Bosons with three-body repulsion on the edge-centred diamond lattice at filling 2

Each site of the infinite edge-centred diamond lattice (a B site divides each bond of a diamond lattice of A sites) holds any number of bosons, n = b†b. An A site (1/3 of all) has 4 neighbours, and a B site has 2 neighbours.
H = −Σ_⟨ij⟩ K_ij + Σ u_i, with K_ij = b_i†b_j + h.c. and u = −n(n − 1) + 2n(n − 1)(n − 2).
Bound e, the lowest energy per site at mean density ⟨n⟩ = 2.

Bounds and percentage ranges are rounded outwards (lower ends down, upper ends up). Gaps and other percentages come from the printed numbers.

Anderson's bound writes H as a sum of overlapping cluster Hamiltonians h, each at least its lowest level. A chemical potential handles the density: replacing u by v = u − 3n shifts e by −6. Each h conserves N = Σ n, so small N can be diagonalized (levels at or near the minimum are rounded down, to certified floors). For the tail of large N, h is bounded by a sum of one-site floors, since ±K_ij ≤ n_i + n_j.
A bond, from A to B, has h = −K₁₂ + ¼v₁ + ½v₂. On |0, 4⟩, |1, 3⟩, |2, 2⟩, |3, 1⟩, |4, 0⟩ it is [12, −2, 0, 0, 0; −2, −9/4, −√6, 0, 0; 0, −√6, −6, −√6, 0; 0, 0, −√6, −9/4, −2; 0, 0, 0, −2, 6]. For N = 0…6 the lowest levels are 0, −2.193, −4.975, −6.765, −8.1287, −7.758, −4.911. For whole n the floor is 0.5n³ − 1.75n² − 0.5n ≥ 8n − 30 on A and n³ − 3.5n² ≥ 8n − 28.5 on B, so h ≥ 8N − 58.5, which is at least −2.5 from N = 7 on. So e ≥ 6 + 4/3 × (−8.1287) ≥ −4.839.

For the star of bonds around an A site, let h be u − 1.2n at the centre, plus the mean of 2u − 2.4n − 4K over its 4 neighbours. For N = 0…13 the lowest levels are 0, −2.922, −6.741, −9.292, −11.573, −13.609, −15.438, −17.048, −18.396, −19.371, −19.6517, −18.584, −16.203, −12.607. For whole n the floor is 2n³ − 7n² − 0.2n ≥ 2.46n − 17.32 on the centre and n³ − 3.5n² + 0.9n ≥ 2.46n − 9.18 on each of 4 tips, so h ≥ 2.46N − 54.04, which is at least −19.6 from N = 14 on. The stars add up to H with u replaced by u − 1.2n, so e ≥ 2.4 + 1/3 × (−19.6517) ≥ −4.151.

Trial states bound e from above. The best Gutzwiller product of one-site states that was found has probabilities P(0), P(1), … ≈ 0.017, 0.180, 0.571, 0.222, 0.010, <0.001, … with |⟨b⟩| = 1.22 on A, and 0.009, 0.156, 0.678, 0.154, 0.003, <0.001, … with |⟨b⟩| = 1.10 on B. From its unrounded amplitudes, on-site energy −0.034 and hopping −3.58 give e ≤ −3.614. Products of clusters of 2 and 1 sites, holding 1/4 of the bonds, give −3.664. Those of 4 sites, holding 9/16 of the bonds, give −3.735.

In the table, a cluster's bonds first have equal weights within a class, each with its share of its ends. Then each u, n and bond gets its own weight. The chemical potential is optimized for every entry. Sectors up to the listed N (lower for a row's smaller clusters) are certified one by one, on symmetric states, which hold the lowest level by Perron–Frobenius. A double star is a bond and every bond that touches it. Gaps from the reweighted bounds to −3.735 are relative to T = 3.63, the size of the hopping energy in the cluster product.
clusters | sites | N ≤ | states in the largest sector | e ≥ (equal) | e ≥ (reweighted) | gap | seconds
bonds | 2 | 24 | 25 | −4.838 | −4.838 | 30% | 0.09
stars | 5, 3 | 18 | 515 | −4.224 | −4.151 | 11% | 0.6
double stars | 6 | 21 | 14650 | −4.111 | −4.058 | 8.9% | 10

Once averaged over the lattice's symmetries, a state has the same ⟨n⟩, ⟨u⟩ and ⟨K⟩ throughout each class, and reweighting exploits that. The optimum of the equally weighted double stars has these uncertified averages:
part | averages | its best share of the class's u or K
α: 1 B site of degree 2 | ⟨n⟩ = 1.98, ⟨u⟩ = −0.50 | 0.45
β: 1 A site of degree 4 | ⟨n⟩ = 2.04, ⟨u⟩ = 0.40 | 0.99
γ: 3 B sites of degree 1 | ⟨n⟩ = 1.98, ⟨u⟩ = −0.69 | 0.55
δ: 1 A site of degree 1 | ⟨n⟩ = 2.03, ⟨u⟩ = −0.29 | 0.01
1 bond α–β | ⟨K⟩ = 2.65 | 0.31
3 bonds β–γ | ⟨K⟩ = 2.86 | 0.59
1 bond α–δ | ⟨K⟩ = 2.97 | 0.10
After reweighting, ⟨u⟩ = −0.57 on B sites, ⟨u⟩ = 0.25 to 0.34 on A sites and ⟨K⟩ = 2.84 on bonds. Leaving the weights of n, of u or of the bonds unoptimized gives −4.072, −4.100 or −4.090. With all weights free, also making equivalent sites agree on every P(n) up to n = 5 gives −4.055. Thus −4.055 ≤ e ≤ −3.735, and the Gutzwiller bound is too high by 3.3% to 13% of T.

With the hopping scaled by s, using reweighted stars:
s | e ≥ | Gutzwiller e ≤ | its largest |⟨b⟩|
1/4 | −2.123 | −2.000 | 0
1/2 | −2.555 | −2.149 | 0.93
3/4 | −3.265 | −2.780 | 1.15
5/4 | −5.143 | −4.552 | 1.26
3/2 | −6.200 | −5.556 | 1.29
2 | −8.438 | −7.695 | 1.34
As e is concave in s, the true hopping energy at s = 1 is at least (−8.438 + 3.735)/1 = −4.703 and at most (−3.735 + 2.555)/0.5 = −2.36.